Ground-state energy in the plane of matter with the softened repulsion 1/(r² + 2)^(3/2)

Identical classical particles lie in the plane at mean density 1, with the pair energy v(r) = 1/(r² + 2)^(3/2). Bound e₀, the infimum of the energy per particle e over all periodic configurations, with any cell and any number of particles in it.

Bounds are rounded outwards (lower ones down, upper ones up). Gaps come from the printed bounds.

The potential is a mixture of Gaussians, v = ∫ exp(−τr²) dμ with dμ = τ^(1/2) exp(−2τ) dτ/Γ(3/2). Each is positive and has a positive transform, so it contributes at least the larger of 0 and [(π/τ) − 1]/2. So split v at τ = π into the narrow part s and the wide part w, with ŵ(k) = ∫₀^π (π/τ) exp(−π²k²/τ) dμ. Poisson summation gives
e = b + ½ Σ n s(r) + ½ Σ m ŵ(k),
where n is the mean number of partners at distance r, m ≥ 0 is the Bragg intensity at |k| > 0 (1 for each reciprocal vector of a lattice), and transforms use exp(−2πik·x). Both sums are nonnegative, as in Onsager's argument, so e₀ ≥ b = [ŵ(0) − w(0)]/2 ≈ (4.44113799 − 0.35154709)/2, which rounds down to 2.04479545.

Crystals, with both sums taken over all shells and their tails bounded:
crystal | first two r (n) | ½ Σ n s | first two k (m) | ½ Σ m ŵ | e, at most
triangular | 1.075 (6), 1.861 (6) | 0.0000990 | 1.075 (6), 1.861 (6) | 0.0007218 | 2.0456163
square | 1 (4), 1.414 (4) | 0.0001167 | 1 (4), 1.414 (4) | 0.0010131 | 2.0459253
honeycomb | 0.877 (3), 1.52 (6) | 0.00019196 | 0.76 (1.5), 1.316 (6) | 0.00368808 | 2.0486755
kagome | 0.931 (4), 1.612 (4) | 0.00018116 | 0.62 (0.67), 1.075 (0.67) | 0.00598796 | 2.0509646
Carried to more digits, the first has e ≤ 2.0456162757567.

The sums can't both be small. For any radial Schwartz function g, Σ n g(r) − Σ m ĝ(k) = ĝ(0) − g(0), so g ≤ s and ĝ ≥ −ŵ give Cohn and Kumar's bound e₀ ≥ b + [ĝ(0) − g(0)]/2. One shell, the same in r and k, satisfies this identity for every cubic in x = πr² times e⁻ˣ if 2x² − 9x + 6 = 0 and n = m = eˣ/(2x − 1). The larger root is x = 3.686, so r = 1.0832 and n = 6.260. A cubic can thus gain at most (6.260/2)(3.092×10⁻⁵ + 0.0002208), which rounds up to 0.000788. With x = πr² and y = πk², the transform takes x, x², x³ times e⁻ˣ to 1 − y, 2 − 4y + y², 6 − 18y + 9y² − y³ times e⁻ʸ. So
g = (−0.00685 − 0.000201x + 0.00193x² − 0.000348x³) e⁻ˣ has
ĝ = (−0.005279 − 0.001255y − 0.001202y² + 0.000348y³) e⁻ʸ.
Interval arithmetic proves both inequalities for this pair, which gains 0.0007855: e₀ ≥ 2.045580.

Optimized polynomials, verified in the same way. Gaps are relative to the correlation energy, 0.1758, by which the upper bound undercuts the 2.2214 of uncorrelated particles. The shells (uncertified) are the first with a weight over 0.001 in the relaxed optimum, the cheapest n, m ≥ 0 that obey Poisson's formula to that degree. No configuration need have them.
degree | r (n) | k (m) | lower bound | gap | seconds
3 | 1.083 (6.26) | 1.083 (6.26) | 2.0455834 | 0.019% | 0.07
7 | 1.075 (6.03), 1.92 (9.31) | 1.075 (6.03), 1.92 (9.31) | 2.04561296 | 0.0019% | 0.1
11 | 1.075 (6.01), 1.884 (7.32) | 1.075 (6.01), 1.884 (7.32) | 2.04561527 | 0.00057% | 0.2
19 | 1.075 (6), 1.861 (6) | 1.075 (6), 1.861 (6) | 2.0456162736 | 1.2×10⁻⁶% | 0.3
31 | 1.075 (6), 1.861 (6) | 1.075 (6), 1.861 (6) | 2.0456162757530 | 2.1×10⁻⁹% | 0.5
So 2.0456162757530 ≤ e₀ ≤ 2.0456162757567.

With the g of degree 31, Σ n (s − g) is at most twice the gap of 3.7×10⁻¹² in any configuration at least as good as the best crystal here. For r ≤ 0.85, s − g ≥ 0.0003, so a particle averages at most 2.5×10⁻⁸ partners there, where an ideal gas has 2.3. For r ≤ 0.95, s − g ≥ 6.7×10⁻⁵, so a particle averages at most 1.2×10⁻⁷ partners there, where an ideal gas has 2.8. For 1.25 ≤ r ≤ 1.55, s − g ≥ 1.7×10⁻⁵, so a particle averages at most 4.4×10⁻⁷ partners there, where an ideal gas has 2.6.